The transverse-field Ising model on a 16-site fragment of the simple cubic lattice, at Γ = 1

With Pauli matrices on 16 sites, H = C − Γ Σ Xᵢ and C = Σ J ZᵢZⱼ over 23 bonds:
J = 1 on 1–2, 1–4, 2–3, 2–6, 3–8, 4–6, 4–9, 5–6, 5–10, 6–7, 6–8, 6–11, 7–12, 8–13, 9–11, 9–14, 10–11, 11–12, 11–13, 11–15, 13–16, 14–15, 15–16
Bound the lowest energy E₀.

Bounds are rounded outwards (lower ones down, upper ones up), and the values g(b) are rounded down before they are summed. Errors come from the printed bounds.

C is least, −23, in 2 configurations, such as {1,3,6,9,10,12,13,15} down. So −23 − 16×1 = −39 ≤ E₀ ≤ −23. Give each site half of its bonds' energy, of size at most ½Σ|J|. Xᵢ anticommutes with that, so E₀ ≥ −8×√(1² + 1²) − 6×√(1² + 1.5²) − 2×√(1² + 3²) ≥ −28.455.

No off-diagonal element is positive, so E₀ ≥ min Hψ/ψ over configurations, for any ψ > 0 (Barta). Take ψ = r^(C/2) with r = 0.696. If flipping site i raises C by 2bᵢ, then Hψ/ψ = Σ g(bᵢ) with g(b) = −b/2 − 0.696ᵇ, which is at least −3.114 at b = 6, −2.235 at 4, −1.838 at 3, −1.485 at 2, −1.196 at 1, −1 at 0, −0.937 at −1, −1.065 at −2, −1.467 at −3, −2.262 at −4, −5.798 at −6. The worst configuration at 8 of the 22 values of C:
C | configurations | down spins of the worst | Hψ/ψ
−23 | 2 | {1,3,6,9,10,12,13,15} | 2g(6) + 6g(3) + 8g(2) ≥ −29.136
−19 | 20 | {2,4,5,7,8,11,14} | 2g(6) + 4g(3) + 7g(2) + 2g(1) + g(−2) ≥ −27.432
−17 | 32 | {1,3,6,9,10,12,13} | g(6) + g(4) + 5g(3) + 6g(2) + 2g(0) + g(−3) ≥ −26.916
−7 | 3434 | {2,4,5,7,8,14} | g(4) + 3g(3) + 5g(2) + g(1) + 2g(0) + 2g(−1) + g(−2) + g(−6) ≥ −27.107
1 | 10,842 | {2,4,5,8} | 3g(3) + 4g(2) + g(0) + 2g(−1) + 4g(−2) + g(−3) + g(−6) ≥ −25.853
7 | 3434 | {2,4…13,15} | 4g(2) + 2g(1) + 4g(−1) + 4g(−2) + 2g(−6) ≥ −27.936
15 | 110 | {1,3} | 2g(2) + g(1) + 2g(−1) + 6g(−2) + 3g(−3) + 2g(−6) ≥ −28.427
23 | 2 | {} | 8g(−2) + 6g(−3) + 2g(−6) ≥ −28.918
The other 14 values of C give at least −28.278, so Barta's bound is E₀ ≥ −29.136.

The eigenvector certifies −26.18010 ≤ E₀ ≤ −26.18009. It has mean X ≈ 0.40, and weight ≈ 0.49 on the 2 minima of C. Optimized Barta and Rayleigh bounds, with sizes counted after symmetry, and errors from that upper end relative to the 3.18009 that it gains below −23:
  log ψ ∝ C (1 parameter, 0.1 s): −29.110 (92%) and −25.478 (22%)
  a weight per bond (8 parameters, 0.3 s): −28.113 (61%) and −25.734 (14%)
  + ZᵢZⱼ at distance 2 (19 parameters, 0.8 s): −26.643 (15%) and −26.011 (5.3%)
  + all ZᵢZⱼ (33 parameters, 0.5 s): −26.471 (9.1%) and −26.094 (2.7%)
  + any function of each bᵢ (39 parameters, 2 s): −26.300 (3.8%) and −26.157 (0.73%)
Minimizing ⟨H⟩ subject only to ⟨O†O⟩ ≥ 0 needs no enumeration. It gives −26.528 (11%; 104 moments) with O spanned by 1 and single Paulis, −26.528 (11%; 218 moments, 0.1 s) with bond ZZ too and −26.197 (0.53%; 1358 moments, 3 s) with all bond strings.

The two simple lower bounds at other fields, each retuned:
Γ | anticommutation ≥ | r | Barta ≥ | E₀ ≤
0.25 | −23.40 | 0.53 | −23.80 | −23.19
3 | −53.91 | 0.8546 | −54.11 | −50.10
10 | −161.96 | 0.9515 | −161.97 | −160.57